# Aronszajn's intermediate Hamiltonians, which keep a few squares of a positive perturbation: 6 electrons in 5 orbitals of oxaziridine with its C–N bond stretched to 2.20 Å

Oxaziridine (CH₃NO, SMILES C1NO1), with its C–N bond stretched from 1.41 to 2.20 Å. Bond lengths in Å: C–H4 1.07; C–H5 1.08. We keep 6 electrons in 5 localized RHF/def2-SVP orbitals, and freeze the other 18. Filled in the mean field: 1 = σ(C–H4), 2 = σ(C–H5), 3 = π*(C–N). Empty: 4 = σ*(C–H4), 5 = σ*(C–H5). The exchange integrals (pq|pq) listed below are rounded up, to keep the repulsion positive.

H = Σ h_pq E_pq + ½ Σ (pq|rs) (E_pq E_rs − δ_qr E_ps), where E_pq = a†_p↑ a_q↑ + a†_p↓ a_q↓. It is defined by these rounded integrals, in millihartree, with h_pq = h_qp and (pq|rs) = (qp|rs) = (rs|pq). Any others are zero.
h11 = −2733, h22 = −2786, h33 = −1847, h44 = −1815, h55 = −1842, h12 = −123, h14 = −268, h15 = −27, h24 = −11, h25 = −247, h45 = −31
(11|11) = 718, (11|22) = 402, (11|33) = 239, (11|44) = 648, (11|55) = 405, (22|22) = 720, (22|33) = 266, (22|44) = 411, (22|55) = 647, (33|33) = 521, (33|44) = 239, (33|55) = 259, (44|44) = 642, (44|55) = 411, (55|55) = 639
(12|12) = 13, (13|13) = 9, (14|14) = 153, (15|15) = 20, (23|23) = 8, (24|24) = 21, (25|25) = 152, (34|34) = 5, (35|35) = 5, (45|45) = 21
(11|12) = 11, (11|14) = 13, (11|15) = −12, (11|24) = 30, (11|25) = 96, (11|45) = −2, (22|12) = 12, (22|14) = 98, (22|15) = 29, (22|24) = −14, (22|25) = 15, (22|45) = −4, (33|12) = −2, (33|14) = 39, (33|15) = −3, (33|24) = −11, (33|25) = 29, (33|45) = −11, (44|12) = 6, (44|14) = −3, (44|15) = −12, (44|24) = 22, (44|25) = 100, (44|45) = −8, (55|12) = 6, (55|14) = 99, (55|15) = 22, (55|24) = −13, (55|25) = −7, (55|45) = −8
(12|14) = 12, (12|15) = 12, (12|24) = 12, (12|25) = 11, (12|45) = 11, (13|23) = 4, (13|34) = 5, (13|35) = 3, (14|15) = 4, (14|24) = −9, (14|25) = 40, (14|45) = −12, (15|24) = 10, (15|25) = −8, (15|45) = 15, (23|34) = 3, (23|35) = 5, (24|25) = 3, (24|45) = 16, (25|45) = −12, (34|35) = 2

Proved bounds are rounded outwards, and the gaps between them come from the printed numbers. Means, estimates and other approximate numbers below are rounded one at a time, so a list of them can miss its exact total in the last digit, and one that shows as zero may just be small.

Let E be the lowest energy of 6 electrons in a singlet. The plan is to write H = B + V, where B's spectrum is known and V is positive, and then to keep just enough of V. We use the whole space to decide what to keep. But the proof needs V's action on only a few states, so it also works when there are infinitely many, provided that B has only finitely many levels, and no continuum, below E. Write n1 = E_11, T12 = E_12 + E_21 and so on.

## A trial state

H is small enough to diagonalize numerically, so we use the ground state and its energy to choose a short trial state, allowing up to nine configurations and 30 determinants in all. For an upper bound, mix these configurations, where |↑↓220⟩ means a†_1↑ a†_2↓ a†_3↑ a†_3↓ a†_4↑ a†_4↓ acting on the vacuum, and so on:
φ1 = |22200⟩
φ2 = |02220⟩
φ3 = |20202⟩
φ4 = |↑↑2↓↓⟩ + |↑↓2↑↓⟩ − 2|↑↓2↓↑⟩ − 2|↓↑2↑↓⟩ + |↓↑2↓↑⟩ + |↓↓2↑↑⟩
φ5 = |↑↓220⟩ − |↓↑220⟩
φ6 = |↑↓202⟩ − |↓↑202⟩
φ7 = |00222⟩
φ8 = |20220⟩
φ9 = |02202⟩
The determinant |22200⟩ has the energy −2·2733 − 2·2786 − 2·1847 + 718 + 720 + 521 + 4·402 + 4·239 + 4·266 − 2·13 − 2·9 − 2·8 = −9205. By the Slater–Condon rules, the lower triangle of ⟨φi|H + 9205|φj⟩ is
φ1: 0
φ2: 153, 1788
φ3: 152, 0, 1783
φ4: −240, −174, −174, 22650
φ5: 18, −196, 0, −438, 3646
φ6: 16, 0, −200, −432, 42, 3668
φ7: 0, 152, 153, −240, −16, −18, 3573
φ8: 21, 13, 21, 66, −198, 0, 20, 2466
φ9: 20, 21, 13, 66, 0, −198, 21, 0, 2493
Take ψ = 500 φ1 − 42 φ2 − 42 φ3 + 4 φ4 − 4 φ5 − 4 φ6 + 4 φ7 − 4 φ8 − 4 φ9. Then ⟨ψ|H + 9205|ψ⟩ = −7246196 and ⟨ψ|ψ⟩ = 253832, so E ≤ −9205 − 7246196/253832 ≤ −9233.5.

## Choosing the solvable part

Taking V to be the whole repulsion would leave a lowest energy of about −14999, which is far too low. So put only the repulsion of the density's fluctuation into V. That is ½ Σ (pq|rs) δE_pq δE_rs, with each δE measured from its mean in φ1, and an exact Cholesky factorization shows that it is a sum of squares. What it leaves of H is
−7546 − 471.5 n1 − 467 n2 − 69 n3 + 360 n4 + 361.5 n5 − 86 T12 + 11 T14 − 5 T15 − 6.5 T24 + 12.5 T25 − 61.5 T45
Squaring a_p ± a_q and its adjoint bounds each ±T_pq by n_p + n_q, by 4 − n_p − n_q, and so by 2. Use the first if φ1 has fewer than two electrons in p and q, the second if it has more, and otherwise 2. Putting those squares into V too leaves
B = −7960 − 385.5 n1 − 381 n2 − 69 n3 + 298.5 n4 + 300 n5

From here on, measure energies from −9205, so that the upper bound from ψ is −28.5. With the occupations written in a row, the lowest of B's 50 singlet levels are
−426 for 22200, −58.5 for 22110, −57 for 22101, 253.5 for 21210, 255 for 21201, 258 for 12210
Each square that we keep will have rank one, so adding it to B can lift only one level past a given energy. So a tight bound needs a square for each level of B below E. If no level lies between E and the energy of ψ, that is three squares.

## Keeping one square

Since V = H − B is positive, the Cauchy–Schwarz inequality gives V ≥ V|ψ⟩⟨ψ|V/⟨ψ|V|ψ⟩. More generally, for several states u,
V ≥ Σ V|u_j⟩ (S⁻¹)_jk ⟨u_k|V, with S_jk = ⟨u_j|V|u_k⟩,
because the difference is (1 − R)† V (1 − R), for R = Σ |u_j⟩ (S⁻¹)_jk ⟨u_k|V. Call B plus the right-hand side H′. It acts on each u just as H does, so it is best to start with a good trial state.
For the normalized ψ, V has a mean of about 377, and Vψ has a length of about 414, with 91% of its weight on 22200, 4.0% on 02220 and 3.9% on 20202, leaving out any smaller parts.

The lowest levels of H′ are now about −58.5, −57.0 and −29.1. In its lowest state, the part of V that has been left out has a mean of about 764.5.

## The second square

Let w be the lowest state of H′, normalized, and V′ the part of V that is left out. Adding a state χ to the u raises the energy of w by ⟨χ|V′|w⟩²/⟨χ|V′|χ⟩, but the lowest level can't rise past the present second one. For each new square, we evaluate that formula for every configuration of up to six determinants that the u don't already span. The leading candidates are those in the top three, either by that formula or by their weight in w. Here are the leading candidates out of 50 configurations, with computed values.

|22200⟩: weight 0.000 in w, raises its energy by 0.0, new lowest level −58.5
|22↑↓0⟩ − |22↓↑0⟩: weight 1.000 in w, raises its energy by 764.5, new lowest level −57.0
|22↑0↓⟩ − |22↓0↑⟩: weight 0.000 in w, raises its energy by 4.7, new lowest level −58.5
2|2↑↑↓↓⟩ − |2↑↓↑↓⟩ − |2↑↓↓↑⟩ − |2↓↑↑↓⟩ − |2↓↑↓↑⟩ + 2|2↓↓↑↑⟩: weight 0.000 in w, raises its energy by 5.4, new lowest level −57.1
|20↑↓2⟩ − |20↓↑2⟩: weight 0.000 in w, raises its energy by 19.3, new lowest level −57.0

Take χ1 = |22↑↓0⟩ − |22↓↑0⟩. For the normalized χ1, V has a mean of about 765, and Vχ1 has a length of about 792, with 93% of its weight on 22110 and 3.7% on 20112, leaving out any smaller parts.

The lowest levels of H′ are now about −57.0, −29.1 and 253.5. In its lowest state, the part of V that has been left out has a mean of about 735.1.

## The third square

|22200⟩: weight 0.000 in w, raises its energy by 0.0, new lowest level −57.0
|22↑0↓⟩ − |22↓0↑⟩: weight 0.994 in w, raises its energy by 735.1, new lowest level −29.1
|22020⟩: weight 0.000 in w, raises its energy by 0.0, new lowest level −57.0
2|↑2↑↓↓⟩ − |↑2↓↑↓⟩ − |↑2↓↓↑⟩ − |↓2↑↑↓⟩ − |↓2↑↓↑⟩ + 2|↓2↓↑↑⟩: weight 0.000 in w, raises its energy by 3.9, new lowest level −55.4
|02↑2↓⟩ − |02↓2↑⟩: weight 0.000 in w, raises its energy by 19.8, new lowest level −46.5

Take χ2 = |22↑0↓⟩ − |22↓0↑⟩. For the normalized χ2, V has a mean of about 744, and Vχ2 has a length of about 770, with 93% of its weight on 22101 and 3.9% on 02121, leaving out any smaller parts.

The lowest levels of H′ are now about −29.1, 253.5 and 255.1. In its lowest state, the part of V that has been left out has a mean of about 1.2.
The lowest level is now within about 12% of the upper bound, which is our rule for stopping.

## Proving the bound

Completing squares in two different orders shows that the number of levels of H′ below L is the number of levels of B below L, less the number of negative eigenvalues of the Weinstein–Aronszajn matrix
W_jk = S_jk + ⟨u_j|V (B − L)⁻¹ V|u_k⟩.
Take L = −29.2, which has three levels of B below it. With the states as written, and not normalized, the lower triangle of W is about
ψ: −17398
χ1: 0, −38538
χ2: 0, 6114, −38504
Gaussian elimination in exact arithmetic, on the unrounded matrix, gives pivots of about −17398, −38538 and −37534, of which three are negative. So H′ has no level below L, and E ≥ −9205 − 29.2 = −9234.2.

## Result

So −9234.2 ≤ E ≤ −9233.5 is proved for this Hamiltonian. The window is 0.7 millihartree wide, against the 28.5 by which the upper bound lies below the mean-field determinant. Diagonalizing in floating point gives E ≈ −9233.8, which isn't part of the proof.

# The same method for 4 electrons in 4 orbitals of the singlet [CH]N=N

The singlet CH₂N₂ (SMILES [CH]N=N, with its heavy atoms numbered from the left). Bond lengths in Å: C–N2 1.18; N2–N3 1.21. We keep 4 electrons in 4 localized RHF/cc-pVDZ orbitals, and freeze the other 18. Filled in the mean field: 1 = π(C–N2), 2 = π(N2–N3). Empty: 3 = π*(C–N2), 4 = π*(C–N2–N3). The exchange integrals (pq|pq) listed below are rounded up, to keep the repulsion positive.

H = Σ h_pq E_pq + ½ Σ (pq|rs) (E_pq E_rs − δ_qr E_ps), where E_pq = a†_p↑ a_q↑ + a†_p↓ a_q↓. It is defined by these rounded integrals, in units of 5 millihartree, with h_pq = h_qp and (pq|rs) = (qp|rs) = (rs|pq). Any others are zero.
h11 = −371, h22 = −352, h33 = −260, h44 = −286, h12 = −2, h13 = 49, h14 = 1, h23 = −1, h24 = 21
(11|11) = 112, (11|22) = 74, (11|33) = 102, (11|44) = 94, (22|22) = 110, (22|33) = 69, (22|44) = 91, (33|33) = 105, (33|44) = 91, (44|44) = 104
(12|12) = 2, (13|13) = 28, (14|14) = 3, (23|23) = 2, (24|24) = 25, (34|34) = 4
(11|13) = −16, (11|24) = −19, (22|13) = −17, (22|23) = 1, (22|24) = 14, (33|13) = −1, (33|24) = −16, (44|13) = −14, (44|24) = −9
(12|14) = −2, (12|23) = −1, (12|34) = 1, (13|14) = 1, (13|24) = 4, (14|23) = 1, (14|34) = −1, (23|34) = −1

Let E be the lowest energy of 4 electrons in a singlet.

## A trial state

H is small enough to diagonalize numerically, so we use the ground state and its energy to choose a short trial state, allowing up to nine configurations and 30 determinants in all. For an upper bound, mix these configurations, where |↑2↓0⟩ means a†_1↑ a†_2↑ a†_2↓ a†_3↓ acting on the vacuum, and so on:
φ1 = |2200⟩
φ2 = |0220⟩
φ3 = |2002⟩
φ4 = |↑↑↓↓⟩ + |↑↓↑↓⟩ − 2|↑↓↓↑⟩ − 2|↓↑↑↓⟩ + |↓↑↓↑⟩ + |↓↓↑↑⟩
φ5 = |0022⟩
φ6 = |↑2↓0⟩ − |↓2↑0⟩
φ7 = |2↑0↓⟩ − |2↓0↑⟩
φ8 = |0202⟩
φ9 = |↑20↓⟩ − |↓20↑⟩
The determinant |2200⟩ has the energy −2·371 − 2·352 + 112 + 110 + 4·74 − 2·2 = −932. By the Slater–Condon rules, the lower triangle of ⟨φi|H + 932|φj⟩ is
φ1: 0
φ2: 28, 195
φ3: 25, 0, 204
φ4: −24, −18, −18, 2502
φ5: 0, 25, 28, −24, 405
φ6: 0, 30, 0, −12, 0, 238
φ7: −2, 0, −48, −18, 0, 14, 222
φ8: 3, 4, 2, 6, 2, −2, 4, 184
φ9: 2, 0, 0, 0, 0, 2, 4, 2, 162
Take ψ = 500 φ1 − 71 φ2 − 62 φ3 + 4 φ4 + 9 φ5 + 9 φ6 − 8 φ7 − 6 φ8 − 6 φ9. Then ⟨ψ|H + 932|ψ⟩ = −1890204 and ⟨ψ|ψ⟩ = 259556, so E ≤ −932 − 1890204/259556 ≤ −939.28.

## Choosing the solvable part

Taking V to be the whole repulsion would leave a lowest energy of about −1495, which is far too low. So put only the repulsion of the density's fluctuation into V. That is ½ Σ (pq|rs) δE_pq δE_rs, with each δE measured from its mean in φ1, and an exact Cholesky factorization shows that it is a sum of squares. What it leaves of H is
−740 − 71.5 n1 − 53.5 n2 + 12.5 n3 + 16 n4 − 2 T12 − 7.5 T13 + T14 + 0.5 T23 + 10 T24 − 0.5 T34
Squaring a_p ± a_q and its adjoint bounds each ±T_pq by n_p + n_q, by 4 − n_p − n_q, and so by 2. Use the first if φ1 has fewer than two electrons in p and q, the second if it has more, and otherwise 2. Putting those squares into V too leaves
B = −786 − 69.5 n1 − 51.5 n2 + 12 n3 + 15.5 n4

From here on, measure energies from −932, so that the upper bound from ψ is −7.28. With the occupations written in a row, the lowest of B's 20 singlet levels are
−96 for 2200, −32.5 for 2110, −29 for 2101, −14.5 for 1210, −11 for 1201, 31 for 2020, 34.5 for 2011, 38 for 2002
Each square that we keep will have rank one, so adding it to B can lift only one level past a given energy. So a tight bound needs a square for each level of B below E. If no level lies between E and the energy of ψ, that is five squares.

## Keeping one square

For the normalized ψ, V has a mean of about 83.2, and Vψ has a length of about 88.0, with 98% of its weight on 2200, leaving out any smaller parts.

The lowest levels of H′ are now about −32.50, −29.00 and −14.50. In its lowest state, the part of V that has been left out has a mean of about 115.50.

## The second square

Here are the leading candidates out of 20 configurations, with computed values.

|2200⟩: weight 0.000 in w, raises its energy by 0.00, new lowest level −32.50
|2↑↓0⟩ − |2↓↑0⟩: weight 1.000 in w, raises its energy by 115.50, new lowest level −29.00
|2↑0↓⟩ − |2↓0↑⟩: weight 0.000 in w, raises its energy by 0.01, new lowest level −32.50
|20↑↓⟩ − |20↓↑⟩: weight 0.000 in w, raises its energy by 5.77, new lowest level −30.95
|↑↓20⟩ − |↓↑20⟩: weight 0.000 in w, raises its energy by 2.17, new lowest level −31.70

Take χ1 = |2↑↓0⟩ − |2↓↑0⟩. For the normalized χ1, V has a mean of about 115.5, and Vχ1 has a length of about 121.2, with 91% of its weight on 2110, 7.0% on 2011 and 2.0% on 1120, leaving out any smaller parts.

The lowest levels of H′ are now about −29.00, −14.51 and −11.01. In its lowest state, the part of V that has been left out has a mean of about 139.98.

## The third square

|2200⟩: weight 0.000 in w, raises its energy by 0.20, new lowest level −28.93
|2↑0↓⟩ − |2↓0↑⟩: weight 1.000 in w, raises its energy by 139.98, new lowest level −14.55
|2002⟩: weight 0.000 in w, raises its energy by 6.88, new lowest level −27.08
|0220⟩: weight 0.000 in w, raises its energy by 0.00, new lowest level −29.00
|0↑2↓⟩ − |0↓2↑⟩: weight 0.000 in w, raises its energy by 4.49, new lowest level −26.95

Take χ2 = |2↑0↓⟩ − |2↓0↑⟩. For the normalized χ2, V has a mean of about 140.0, and Vχ2 has a length of about 147.2, with 90% of its weight on 2101, 5.3% on 2002 and 3.6% on 0121, leaving out any smaller parts.

The lowest levels of H′ are now about −14.55, −11.02 and −7.41. In its lowest state, the part of V that has been left out has a mean of about 132.70.

## The fourth square

|2200⟩: weight 0.000 in w, raises its energy by 0.01, new lowest level −14.55
|↑2↓0⟩ − |↓2↑0⟩: weight 0.996 in w, raises its energy by 132.70, new lowest level −11.02
|↑20↓⟩ − |↓20↑⟩: weight 0.000 in w, raises its energy by 0.01, new lowest level −14.55
|↑0↓2⟩ − |↓0↑2⟩: weight 0.000 in w, raises its energy by 2.95, new lowest level −13.44
|0220⟩: weight 0.000 in w, raises its energy by 3.52, new lowest level −13.19

Take χ3 = |↑2↓0⟩ − |↓2↑0⟩. For the normalized χ3, V has a mean of about 133.5, and Vχ3 has a length of about 137.9, with 94% of its weight on 1210, 3.3% on 1012 and 2.4% on 0220, leaving out any smaller parts.

The lowest levels of H′ are now about −11.02, −7.41 and 24.72. In its lowest state, the part of V that has been left out has a mean of about 91.83.

## The fifth square

|2200⟩: weight 0.002 in w, raises its energy by 0.53, new lowest level −10.86
|2002⟩: weight 0.000 in w, raises its energy by 0.00, new lowest level −11.02
|↑20↓⟩ − |↓20↑⟩: weight 0.997 in w, raises its energy by 91.83, new lowest level −7.41
|↑↓02⟩ − |↓↑02⟩: weight 0.000 in w, raises its energy by 1.18, new lowest level −10.55

Take χ4 = |↑20↓⟩ − |↓20↑⟩. For the normalized χ4, V has a mean of about 92.0, and Vχ4 has a length of about 92.8, with 98% of its weight on 1201, leaving out any smaller parts.

The lowest levels of H′ are now about −7.41, 24.69 and 31.06. In its lowest state, the part of V that has been left out has a mean of about 0.39.
The lowest level is now within about 12% of the upper bound, which is our rule for stopping.

## Proving the bound

Take L = −7.42, which has five levels of B below it. With the states as written, and not normalized, the lower triangle of W is about
ψ: −4141
χ1: −259, −775
χ2: −818, 16.2, −1489
χ3: 335, −89.9, −336, −4750
χ4: 2171, −61.6, −126, −88.6, −4541
Gaussian elimination in exact arithmetic, on the unrounded matrix, gives pivots of about −4141, −759, −1322, −4578 and −3085, of which five are negative. So H′ has no level below L, and E ≥ −932 − 7.42 = −939.42.

## Result

So −939.42 ≤ E ≤ −939.28 is proved for this Hamiltonian. The window is 0.14 wide (about 0.70 millihartree), against the 7.28 by which the upper bound lies below the mean-field determinant. Diagonalizing in floating point gives E ≈ −939.32, which isn't part of the proof.

# The same method for two Si–H σ bonds of the molecule CC[SiH3] with its Si–H11 bond stretched to 3.05 Å

The molecule C₂H₈Si (SMILES CC[SiH3], with its heavy atoms numbered from the left), with its Si–H11 bond stretched from 1.46 to 3.05 Å. Bond lengths in Å: Si–H9 1.46. We keep 4 electrons in 4 localized RHF/6-31G* orbitals, and freeze the other 30. Filled in the mean field: 1 = σ(Si–H9), 2 = σ(Si–H11). Empty: 3 = σ*(Si–H11), 4 = σ*(Si–H9). The exchange integrals (pq|pq) listed below are rounded up, to keep the repulsion positive.

H = Σ h_pq E_pq + ½ Σ (pq|rs) (E_pq E_rs − δ_qr E_ps), where E_pq = a†_p↑ a_q↑ + a†_p↓ a_q↓. It is defined by these rounded integrals, in millihartree, with h_pq = h_qp and (pq|rs) = (qp|rs) = (rs|pq). Any others are zero.
h11 = −1577, h22 = −1081, h33 = −1005, h44 = −891, h12 = −23, h13 = −19, h14 = 33, h23 = −56, h24 = −49, h34 = −81
(11|11) = 589, (11|22) = 201, (11|33) = 265, (11|44) = 503, (22|22) = 383, (22|33) = 339, (22|44) = 214, (33|33) = 350, (33|44) = 273, (44|44) = 476
(12|12) = 7, (13|13) = 17, (14|14) = 119, (23|23) = 125, (24|24) = 13, (34|34) = 20
(11|12) = −10, (11|13) = −10, (11|14) = −77, (11|23) = 69, (11|24) = 38, (11|34) = −6, (22|12) = 8, (22|13) = 18, (22|14) = 24, (22|23) = −74, (22|24) = −12, (22|34) = 24, (33|12) = 7, (33|13) = 8, (33|14) = 35, (33|23) = −18, (33|24) = −3, (33|34) = 10, (44|12) = −6, (44|13) = −3, (44|14) = −68, (44|23) = 69, (44|24) = 31, (44|34) = −7
(12|13) = 9, (12|14) = 15, (12|23) = 7, (12|24) = 3, (12|34) = 7, (13|14) = 3, (13|24) = 6, (13|34) = 15, (14|23) = 14, (14|24) = −7, (14|34) = 4, (23|24) = 20, (23|34) = −12, (24|34) = 8

Let E be the lowest energy of 4 electrons in a singlet.

## A trial state

H is small enough to diagonalize numerically, so we use the ground state and its energy to choose a short trial state, allowing up to nine configurations and 30 determinants in all. For an upper bound, mix these configurations, where |20↑↓⟩ means a†_1↑ a†_1↓ a†_3↑ a†_4↓ acting on the vacuum, and so on:
φ1 = |2200⟩
φ2 = |2020⟩
φ3 = |0202⟩
φ4 = |20↑↓⟩ − |20↓↑⟩
φ5 = |2↑↓0⟩ − |2↓↑0⟩
φ6 = |0022⟩
φ7 = |↑↓↑↓⟩ − |↑↓↓↑⟩ − |↓↑↑↓⟩ + |↓↑↓↑⟩
φ8 = |2002⟩
φ9 = |2↑0↓⟩ − |2↓0↑⟩
The determinant |2200⟩ has the energy −2·1577 − 2·1081 + 589 + 383 + 4·201 − 2·7 = −3554. By the Slater–Condon rules, the lower triangle of ⟨φi|H + 3554|φj⟩ is
φ1: 0
φ2: 125, 355
φ3: 119, 0, 1299
φ4: 40, −172, 0, 1572
φ5: −2, 110, 0, −6, 550
φ6: 0, 119, 125, −6, 0, 1640
φ7: −40, 0, 0, −114, −48, −40, 2740
φ8: 13, 20, 7, −206, 16, 17, 16, 1457
φ9: 0, −24, −30, 300, −104, 0, 48, 86, 1052
Take ψ = 100 φ1 − 35 φ2 − 9 φ3 − 6 φ4 + 6 φ5 + 3 φ6 + φ7 − φ8 + φ9. Then ⟨ψ|H + 3554|ψ⟩ = −666661 and ⟨ψ|ψ⟩ = 11466, so E ≤ −3554 − 666661/11466 ≤ −3612.1.

## Choosing the solvable part

Taking V to be the whole repulsion would leave a lowest energy of about −5437, which is far too low. So put only the repulsion of the density's fluctuation into V. That is ½ Σ (pq|rs) δE_pq δE_rs, with each δE measured from its mean in φ1, and an exact Cholesky factorization shows that it is a sum of squares. What it leaves of H is
−2748 − 363 n1 − 177 n2 − 53 n3 + 229 n4 − 22.5 T12 − 7.5 T13 − 9.5 T14 − 28.5 T23 − 8 T24 − 58 T34
Squaring a_p ± a_q and its adjoint bounds each ±T_pq by n_p + n_q, by 4 − n_p − n_q, and so by 2. Use the first if φ1 has fewer than two electrons in p and q, the second if it has more, and otherwise 2. Putting those squares into V too leaves
B = −2945 − 340.5 n1 − 154.5 n2 − 111 n3 + 171 n4

From here on, measure energies from −3554, so that the upper bound from ψ is −58.1. With the occupations written in a row, the lowest of B's 20 singlet levels are
−381 for 2200, −337.5 for 2110, −294 for 2020, −151.5 for 1210, −108 for 1120, −55.5 for 2101, −12 for 2011, 78 for 0220
Each square that we keep will have rank one, so adding it to B can lift only one level past a given energy. So a tight bound needs a square for each level of B below E. If no level lies between E and the energy of ψ, that is five squares.

## Keeping one square

For the normalized ψ, V has a mean of about 303, and Vψ has a length of about 320, with 89% of its weight on 2200, 5.7% on 2020 and 3.4% on 0202, leaving out any smaller parts.

The lowest levels of H′ are now about −337.8, −301.0 and −151.7. In its lowest state, the part of V that has been left out has a mean of about 608.1.

## The second square

Here are the leading candidates out of 20 configurations, with computed values.

|2200⟩: weight 0.008 in w, raises its energy by 14.1, new lowest level −336.9
|2↑↓0⟩ − |2↓↑0⟩: weight 0.992 in w, raises its energy by 606.4, new lowest level −302.0
|2020⟩: weight 0.000 in w, raises its energy by 4.2, new lowest level −337.6
|0↑↓2⟩ − |0↓↑2⟩: weight 0.000 in w, raises its energy by 16.0, new lowest level −329.3

Take χ1 = |2↑↓0⟩ − |2↓↑0⟩. For the normalized χ1, V has a mean of about 613, and Vχ1 has a length of about 633, with 94% of its weight on 2110, 3.5% on 0112 and 1.5% on 2020, leaving out any smaller parts.

The lowest levels of H′ are now about −302.0, −152.0 and −109.2. In its lowest state, the part of V that has been left out has a mean of about 676.6.

## The third square

|2200⟩: weight 0.112 in w, raises its energy by 599.8, new lowest level −152.1
|2020⟩: weight 0.873 in w, raises its energy by 675.6, new lowest level −152.0
|0202⟩: weight 0.000 in w, raises its energy by 1.5, new lowest level −301.1
|0022⟩: weight 0.000 in w, raises its energy by 14.4, new lowest level −294.5

Take χ2 = |2020⟩. For the normalized χ2, V has a mean of about 649, and Vχ2 has a length of about 689, with 89% of its weight on 2020, 3.3% on 2200, 3.1% on 2011 and 3.0% on 0022, leaving out any smaller parts.

The lowest levels of H′ are now about −152.0, −109.8 and −60.1. In its lowest state, the part of V that has been left out has a mean of about 572.8.

## The fourth square

|2200⟩: weight 0.002 in w, raises its energy by 0.1, new lowest level −152.0
|↑2↓0⟩ − |↓2↑0⟩: weight 0.993 in w, raises its energy by 572.6, new lowest level −110.6
|↑↓20⟩ − |↓↑20⟩: weight 0.000 in w, raises its energy by 18.1, new lowest level −150.9
|02↑↓⟩ − |02↓↑⟩: weight 0.000 in w, raises its energy by 21.1, new lowest level −144.0

Take χ3 = |↑2↓0⟩ − |↓2↑0⟩. For the normalized χ3, V has a mean of about 575, and Vχ3 has a length of about 603, with 91% of its weight on 1210, 4.5% on 0211 and 2.6% on 1120, leaving out any smaller parts.

The lowest levels of H′ are now about −110.6, −60.7 and −58.0. In its lowest state, the part of V that has been left out has a mean of about 569.0.

## The fifth square

|2200⟩: weight 0.008 in w, raises its energy by 1.1, new lowest level −110.4
|20↑↓⟩ − |20↓↑⟩: weight 0.001 in w, raises its energy by 0.3, new lowest level −110.6
|↑↓20⟩ − |↓↑20⟩: weight 0.948 in w, raises its energy by 568.7, new lowest level −61.2
|↑↓↑↓⟩ − |↑↓↓↑⟩ − |↓↑↑↓⟩ + |↓↑↓↑⟩: weight 0.000 in w, raises its energy by 18.6, new lowest level −104.7
|0↑2↓⟩ − |0↓2↑⟩: weight 0.000 in w, raises its energy by 15.1, new lowest level −105.1

Take χ4 = |↑↓20⟩ − |↓↑20⟩. For the normalized χ4, V has a mean of about 618, and Vχ4 has a length of about 645, with 92% of its weight on 1120, 3.2% on 0121, 2.3% on 1210 and 2.1% on 1111, leaving out any smaller parts.

The lowest levels of H′ are now about −61.2, −58.4 and −27.8. In its lowest state, the part of V that has been left out has a mean of about 163.5.
The lowest level is now within about 12% of the upper bound, which is our rule for stopping.

## Proving the bound

Take L = −61.3, which has five levels of B below it. With the states as written, and not normalized, the lower triangle of W is about
ψ: −26742
χ1: 1493, −577
χ2: 619, −196, −875
χ3: −7143, −460, 178, −6420
χ4: −15100, −230, 622, −3685, −15122
Gaussian elimination in exact arithmetic, on the unrounded matrix, gives pivots of about −26742, −494, −808, −2914 and −1744, of which five are negative. So H′ has no level below L, and E ≥ −3554 − 61.3 = −3615.3.

## Result

So −3615.3 ≤ E ≤ −3612.1 is proved for this Hamiltonian. The window is 3.2 millihartree wide, against the 58.1 by which the upper bound lies below the mean-field determinant. Diagonalizing in floating point gives E ≈ −3612.9, which isn't part of the proof.